Exact dimer ground states of a spin-1 chain with one dimer and a lone spin per cell

Each cell n ∈ ℤ has spins aₙ, bₙ and cₙ of length 1 (ħ = 1), in that order. With Tₙ = aₙ + bₙ,

H = D + λV, D = Σₙ 0.5 Tₙ², V = Σₙ [bₙ·Tₙ₊₁ + cₙ·Tₙ₊₁ + cₙ·Tₙ].

Singlets on these dimers have energy 0. Bracket the range −λ₋ ≤ λ ≤ λ₊ in which no state is lower.

Bounds are rounded outwards (lower ones down, upper ones up), but values after ≈ are rounded to the nearest. Percentages come from the printed bounds.

If C is a spin, or a sum of spins, outside a dimer of total spin T, and has length at most ℓ, then −r T²/2 ≤ C·T ≤ ℓ T²/2, with r = 1 for ℓ = ½ and ℓ + 1 otherwise, the triplet being the worst case. H ≥ 0 as long as each dimer's term in D pays for its terms in λV.

For λ > 0, the terms of V, grouped by dimer, obey (bₙ₋₁ + cₙ₋₁ + cₙ)·Tₙ ≥ −4 Tₙ²/2, so λ₊ ≥ 1/4.

Any state with ⟨λV⟩ < 0 wins once |λ| > ⟨D⟩/|⟨V⟩|. Trial states that gained little or nothing are left out. As a product state that repeats every two cells, couple a₁ + a₂ (spin 2) with b₁ to total spin 1, pointing up, so that, for example, ⟨a₁·b₁⟩ = −3/2, ⟨aᶻ₁⟩ = 3/4 and ⟨bᶻ₁⟩ = −1/2; likewise c₁ + c₂ with b₂, pointing down. Per cell this has ⟨D⟩ = 23/16 and ⟨V⟩ = −49/16, so λ₊ ≤ 23/49 ≈ 0.4694. The best state of a finite run, with singlets and unpolarized lone spins elsewhere, gives λ₊ ≤ 1/3 on c₁…c₂ (total spin 1), 0.2979 on a₁…c₂ (1) and 0.2935 on c₁…c₃ (1). Matrix-product states of bond dimension χ give λ₊ ≤ 0.3458/1.1876 ≤ 0.2912 (χ = 8) and 0.3593/1.2417 ≤ 0.2894 (χ = 16). Sharing each term among its copies in a cluster, equally or optimally, gives these lower bounds on λ₊:

best cluster tried of each length | equal shares | optimized | short of 0.2894 by | time
b₁…c₂ | 0.2499 | 0.2499 | 14% | 0.03 s
c₁…b₃ | 0.215 | 0.2539 | 12% | 0.09 s
b₁…b₃ | 0.182 | 0.265 | 8.4% | 0.3 s
b₁…c₃ | 0.2499 | 0.273 | 5.7% | 3 s

So 0.273 ≤ λ₊ ≤ 0.2894. The lower bound comes from the row b₁…c₃, and the upper from the state with χ = 16, by separate certificates that are not printed.

For λ < 0, the terms of −V, grouped by dimer, obey −(bₙ₋₁ + cₙ₋₁ + cₙ)·Tₙ ≥ −3 Tₙ²/2, so λ₋ ≥ 1/3. H is also the sum of the translates of

0.2 T₁² + 0.3 T₂² + λ[b₁·T₂ + c₁·T₂ + c₁·T₁],

which on a₁…b₂ first turns negative at |λ| = 0.3691 for total spin 2, 0.3675 for 3, 0.4500 for 4 and 0.5000 for 5 (and no sooner for any other), so λ₋ ≥ 0.367.

As a product state that repeats every cell, point a₁, b₁, c₁ up. Per cell this has ⟨D⟩ = 3 and ⟨V⟩ = 6, so λ₋ ≤ 1/2. Finite runs give λ₋ ≤ 0.4192 on a₁…c₂ (total spin 3) and 0.4010 on c₁…c₃ (4). Matrix-product states give λ₋ ≤ 1.0914/2.8600 ≤ 0.3817 (χ = 4) and 1.0552/2.7784 ≤ 0.3798 (χ = 8). Clusters give these lower bounds on λ₋:

best cluster tried of each length | equal shares | optimized | short of 0.3798 by | time
a₁…b₂ | 0.326 | 0.367 | 3.4% | 0.03 s
c₁…b₃ | 0.333 | 0.367 | 3.4% | 0.09 s
c₁…c₃ | 0.317 | 0.367 | 3.4% | 0.3 s
a₁…b₃ | 0.279 | 0.3743 | 1.4% | 4 s

So 0.3743 ≤ λ₋ ≤ 0.3798. The lower bound comes from the row a₁…b₃, and the upper from the state with χ = 8, by separate certificates that are not printed.